Temple and Schur bounds for Cr₄ as a centred triangle

All 4 sites are Cr³⁺ (s = 3/2). H = Σ J Sᵢ·Sⱼ over 6 bonds (model values, cm⁻¹):
J = 16 on 1–3, 1–4
J = 11 on 1–2
J = 5 on 3–4
J = 4 on 2–3, 2–4
Bound E(S), the lowest energy of total spin S, and find the ground state's spin.

Bounds are rounded outwards (lower ones down, upper ones up), and the squared elements w and the terms of Schur's sum are rounded up. Errors and differences come from the printed numbers.

With S(…) summing spins, H is H₀ = 5 S₃·S₄ + 4 S₂·S(3,4) + 16 S₁·S(2,3,4) plus V = −5 S₁·S₂. If S(3,4) and S(2,3,4) have spins a and b, H₀ has Kambe's levels ε = 0.5 a(a+1) − 6 b(b+1) + 8 S(S+1) − 56.25. Also −5 S₁·S₂ ≥ −5×(3/2)×(3/2) = −11.25.

By Weyl, a sector's nth level is at least its nth ε − 11.25; ρ is this bound for n = 2. Its first Kambe state has ⟨H⟩ = η ≥ E, where each bond of V adds J × projection factors × the dot product of the groups it joins. V's squared elements w to other states follow from 6j symbols, and only nonzero ones are listed. Temple gives E ≥ η − Σw/(ρ − η) if η < ρ. The Schur complement gives E ≥ L if L < ρ and Σ w/(ε − 11.25 − L) ≤ η − L.

S = 3, 10 multiplets: (a, b) = (3, 9/2) at ε = −102.75, (2, 7/2) at −51.75, (3, 7/2) at −48.75, (1, 5/2) at −11.75, …
  η = −102.75 − 5×(1/3)×(−33/4) = −89, and ρ = −63.
  To (3, 7/2) at −48.75: w = 5²×5/4 = 31.25
  Temple: E ≥ −89 − 31.25/26 ≥ −90.202.
  Schur: L = −90.041 works, as 31.25/30.041 ≤ 1.0403 ≤ 1.041.

S = 2, 11 multiplets: (a, b) = (2, 7/2) at ε = −99.75, (3, 7/2) at −96.75, (1, 5/2) at −59.75, (2, 5/2) at −57.75, …
  η = −99.75 − 5×(3/7)×(−27/4) = −597/7, between −85.2858 and −85.2857, and ρ = −108.
  To (2, 5/2) at −57.75: w = 5²×48/49 < 24.49
  Temple fails, as η ≥ ρ.
  Schur: L = −108.001 works, as 24.49/39.001 ≤ 0.628 ≤ 22.7152. Only L < ρ stops L from rising, although V doesn't couple the first state to the second.

S = 1, 9 multiplets: (a, b) = (1, 5/2) at ε = −91.75, (2, 5/2) at −89.75, (3, 5/2) at −86.75, (0, 3/2) at −62.75, …
  η = −91.75 − 5×(3/5)×(−21/4) = −76, and ρ = −101.
  To (1, 3/2) at −61.75: w = 5²×27/50 = 13.5
  Temple fails, as η ≥ ρ.
  Schur: L = −101.001 works, as 13.5/28.001 ≤ 0.4822 ≤ 25.001. Only L < ρ stops L from rising, although V doesn't couple the first state to the second.

S = 0, 4 multiplets: (a, b) = (0, 3/2) at ε = −78.75, (1, 3/2) at −77.75, (2, 3/2) at −75.75, (3, 3/2) at −72.75.
  η = −78.75 − 5×(−15/4) = −60, and ρ = −89.
  Every w vanishes, so η is a level, but only E ≥ ρ follows.

Diagonalization certifies −89.70429 ≤ E(3) ≤ −89.70428. Errors from that upper end, relative to η − E ≈ −89 + 89.70428 = 0.70428, with Schur and Ritz keeping the lowest Kambe states exactly:
  Weyl: ≥ −114 (3450%)
  Temple: ≥ −90.202 (71%)
  1 to 2 states: ≥ −90.041 (48%), ≤ −89 (100%)
  3 to 5 states: ≥ −89.7067 (0.34%), ≤ −89.688 (2.3%)
  9 states: ≥ −89.70432 (<0.01%), ≤ −89.70413 (0.021%)
Second-order perturbation theory, −89 − 31.25/54 ≈ −89.579, is too high by 18% of η − E.

For other spins Weyl gives E(4) ≥ −50 from (3, 9/2), E(5) ≥ 30 from (3, 9/2), E(6) ≥ 126 from (3, 9/2). That leaves S = 1, 2 and 3 open. With every sector diagonalized, E(2) ≤ −90.0479 and any other spin has E ≥ −89.70429, so 2 is lowest, by at least 0.34361 cm⁻¹.